Temple's inequality for Rydberg atoms with blockade on a graph of seven sites and 15 bonds

The bonds ⟨ij⟩ are 1–2, 1–3, 1–4, 1–5, 2–3, 2–4, 2–5, 2–6, 3–4, 3–5, 3–6, 4–5, 4–6, 5–6, 6–7. Each atom is 0 or 1 (excited, at energy δ), and bonded atoms are never both excited. Each allowed flip has amplitude −g. Enclose the lowest eigenvalue E₀ for
  (a) g = 1; δ = 4
  (b) g = 1; δ = −3 on sites 1, 6 and 2 elsewhere
  (c) g = 1; δ = −6

Bounds on energies and overlaps are rounded outwards (lower ones down, upper ones up). Percentages come from the rounded numbers as printed.

(a) No off-diagonal element is positive, so by Perron–Frobenius some ground state is nonnegative and has every symmetry. Up to the site permutations (2 3 4 5) and (2 3), the amplitudes (with their weights) are ψ₁ on 0000000 (1), ψ₂ on 1000000 (1), ψ₃ on 0100000 (4), ψ₄ on 0000010 (1), ψ₅ on 0000001 (1), ψ₆ on 1000010 (1), ψ₇ on 1000001 (1), ψ₈ on 0100001 (4). The weight w counts the configurations that share an amplitude. H is symmetric for the squared norm Σ wψ², and ⟨H⟩ = Σ wψ(Hψ)/Σ wψ². On the amplitudes, H acts as
  (Hψ)₁ = −ψ₂ − 4ψ₃ − ψ₄ − ψ₅
  (Hψ)₂ = −ψ₁ + 4ψ₂ − ψ₆ − ψ₇
  (Hψ)₃ = −ψ₁ + 4ψ₃ − ψ₈
  (Hψ)₄ = −ψ₁ + 4ψ₄ − ψ₆
  (Hψ)₅ = −ψ₁ + 4ψ₅ − ψ₇ − 4ψ₈
  (Hψ)₆ = −ψ₂ − ψ₄ + 8ψ₆
  (Hψ)₇ = −ψ₂ − ψ₅ + 8ψ₇
  (Hψ)₈ = −ψ₃ − ψ₅ + 8ψ₈

Delete row and column 1. What is left maps (2, 1, 1, 4, 1, 2, 1) to (5, 3, 3, 10, 5, 10, 3), so none of its levels is below the smallest entry-by-entry ratio of the second vector to the first (Barta). By interlacing, the second level of these equations is at least β = 5/2. Then ⟨(H − E₀)(H − β)⟩ ≥ 0 gives E₀ ≥ ⟨H⟩ − σ²/(β − ⟨H⟩), for a state of variance σ² with ⟨H⟩ < β (Temple), while E₀ ≤ ⟨H⟩.

ψ = (4, 1, 1, 1, 1, 0, 0, 0) has Hψ = (−7, 0, 0, 0, 0, −2, −2, −2), and
  ⟨ψ|ψ⟩ = 16 + 1 + 4 + 1 + 1 = 23
  ⟨ψ|Hψ⟩ = −28
  ⟨Hψ|Hψ⟩ = 49 + 4 + 4 + 16 = 73
So ⟨H⟩ = −28/23 ≤ −1.2173 and σ² = 73/23 − (28/23)² ≈ 1.6919. In terms of the three sums, Temple's bound is (β⟨ψ|Hψ⟩ − ⟨Hψ|Hψ⟩)/(β⟨ψ|ψ⟩ − ⟨ψ|Hψ⟩), so E₀ ≥ [(5/2)·(−28) − 73]/[(5/2)·23 + 28] = −286/171 ≥ −1.6726.

ψ = (16, 3, 3, 3, 4, 1, 1, 1) has Hψ = (−22, −6, −5, −5, −5, 2, 1, 1), and
  ⟨ψ|ψ⟩ = 256 + 9 + 36 + 9 + 16 + 1 + 1 + 4 = 332
  ⟨ψ|Hψ⟩ = −352 − 18 − 60 − 15 − 20 + 2 + 1 + 4 = −458
  ⟨Hψ|Hψ⟩ = 484 + 36 + 100 + 25 + 25 + 4 + 1 + 4 = 679
So ⟨H⟩ = −458/332 = −229/166 ≤ −1.3795 and σ² = 679/332 − (458/332)² ≈ 0.1421. Then E₀ ≥ [(5/2)·(−458) − 679]/[(5/2)·332 + 458] = −228/161 ≥ −1.4162. This state's squared overlap with the ground state is at least (β − ⟨H⟩)/(β − E₀) (Eckart), and so by the lower bound at least 0.990.

Hence −1.4162 ≤ E₀ ≤ −1.3795, a gap of 2.7% of the trial energy's depth below the best unsymmetrized configuration (at 0). Numerically (uncertified) E₀ ≈ −1.3961, so the lower bound has 55% of the slack.

(b) Now
  (Hψ)₁ = −ψ₂ − 4ψ₃ − ψ₄ − ψ₅
  (Hψ)₂ = −ψ₁ − 3ψ₂ − ψ₆ − ψ₇
  (Hψ)₃ = −ψ₁ + 2ψ₃ − ψ₈
  (Hψ)₄ = −ψ₁ − 3ψ₄ − ψ₆
  (Hψ)₅ = −ψ₁ + 2ψ₅ − ψ₇ − 4ψ₈
  (Hψ)₆ = −ψ₂ − ψ₄ − 6ψ₆
  (Hψ)₇ = −ψ₂ − ψ₅ − ψ₇
  (Hψ)₈ = −ψ₃ − ψ₅ + 4ψ₈

Delete row and column 6. What is left maps (3, 4, 1, 3, 2, 2, 1) to (−13, −17, −2, −12, −5, −8, 1), so β = −13/3.

ψ = (0, 1, 0, 1, 0, 4, 0, 0) has Hψ = (−2, −7, 0, −7, 0, −26, −1, 0), and
  ⟨ψ|ψ⟩ = 1 + 1 + 16 = 18
  ⟨ψ|Hψ⟩ = −7 − 7 − 104 = −118
  ⟨Hψ|Hψ⟩ = 4 + 49 + 49 + 676 + 1 = 779
So ⟨H⟩ = −118/18 = −59/9 ≤ −6.5555 and σ² = 779/18 − (118/18)² ≈ 0.3025. Then E₀ ≥ [−(13/3)·(−118) − 779]/[−(13/3)·18 + 118] = −803/120 ≥ −6.6917.

ψ = (1, 4, 0, 4, 0, 13, 1, 0) has Hψ = (−8, −27, −1, −26, −2, −86, −5, 0), and
  ⟨ψ|ψ⟩ = 1 + 16 + 16 + 169 + 1 = 203
  ⟨ψ|Hψ⟩ = −8 − 108 − 104 − 1118 − 5 = −1343
  ⟨Hψ|Hψ⟩ = 64 + 729 + 4 + 676 + 4 + 7396 + 25 = 8898
So ⟨H⟩ = −1343/203 ≤ −6.6157 and σ² = 8898/203 − (1343/203)² ≈ 0.0642. Then E₀ ≥ [−(13/3)·(−1343) − 8898]/[−(13/3)·203 + 1343] = −1847/278 ≥ −6.6439. This state's squared overlap with the ground state is at least 0.987.

Hence −6.6439 ≤ E₀ ≤ −6.6157, a gap of 4.6% of the trial energy's depth below the best unsymmetrized configuration (at −6). Numerically E₀ ≈ −6.6263, so the lower bound has 62% of the slack.

(c) Now
  (Hψ)₁ = −ψ₂ − 4ψ₃ − ψ₄ − ψ₅
  (Hψ)₂ = −ψ₁ − 6ψ₂ − ψ₆ − ψ₇
  (Hψ)₃ = −ψ₁ − 6ψ₃ − ψ₈
  (Hψ)₄ = −ψ₁ − 6ψ₄ − ψ₆
  (Hψ)₅ = −ψ₁ − 6ψ₅ − ψ₇ − 4ψ₈
  (Hψ)₆ = −ψ₂ − ψ₄ − 12ψ₆
  (Hψ)₇ = −ψ₂ − ψ₅ − 12ψ₇
  (Hψ)₈ = −ψ₃ − ψ₅ − 12ψ₈

Delete row and column 8. What is left maps (1, 2, 1, 1, 1, 5, 5) to (−8, −23, −7, −12, −12, −63, −63), so β = −63/5.

ψ = (0, 1, 1, 0, 3, 1, 4, 4) has Hψ = (−8, −11, −10, −1, −38, −13, −52, −52), and
  ⟨ψ|ψ⟩ = 1 + 4 + 9 + 1 + 16 + 64 = 95
  ⟨ψ|Hψ⟩ = −11 − 40 − 114 − 13 − 208 − 832 = −1218
  ⟨Hψ|Hψ⟩ = 64 + 121 + 400 + 1 + 1444 + 169 + 2704 + 10816 = 15719
So ⟨H⟩ = −1218/95 ≤ −12.8210 and σ² = 15719/95 − (1218/95)² ≈ 1.0838. Then E₀ ≥ [−(63/5)·(−1218) − 15719]/[−(63/5)·95 + 1218] = −1861/105 ≥ −17.7239.

ψ = (2, 3, 2, 1, 10, 4, 14, 13) has Hψ = (−22, −38, −27, −12, −128, −52, −181, −168), and
  ⟨ψ|ψ⟩ = 4 + 9 + 16 + 1 + 100 + 16 + 196 + 676 = 1018
  ⟨ψ|Hψ⟩ = −44 − 114 − 216 − 12 − 1280 − 208 − 2534 − 8736 = −13144
  ⟨Hψ|Hψ⟩ = 484 + 1444 + 2916 + 144 + 16384 + 2704 + 32761 + 112896 = 169733
So ⟨H⟩ = −13144/1018 = −6572/509 ≤ −12.9115 and σ² = 169733/1018 − (13144/1018)² ≈ 0.0226. Then E₀ ≥ [−(63/5)·(−13144) − 169733]/[−(63/5)·1018 + 13144] ≥ −12.9843. This state's squared overlap with the ground state is at least 0.810.

Hence −12.9843 ≤ E₀ ≤ −12.9115, a gap of 8.0% of the trial energy's depth below the best unsymmetrized configuration (at −12). Numerically E₀ ≈ −12.9138, so the lower bound has 97% of the slack.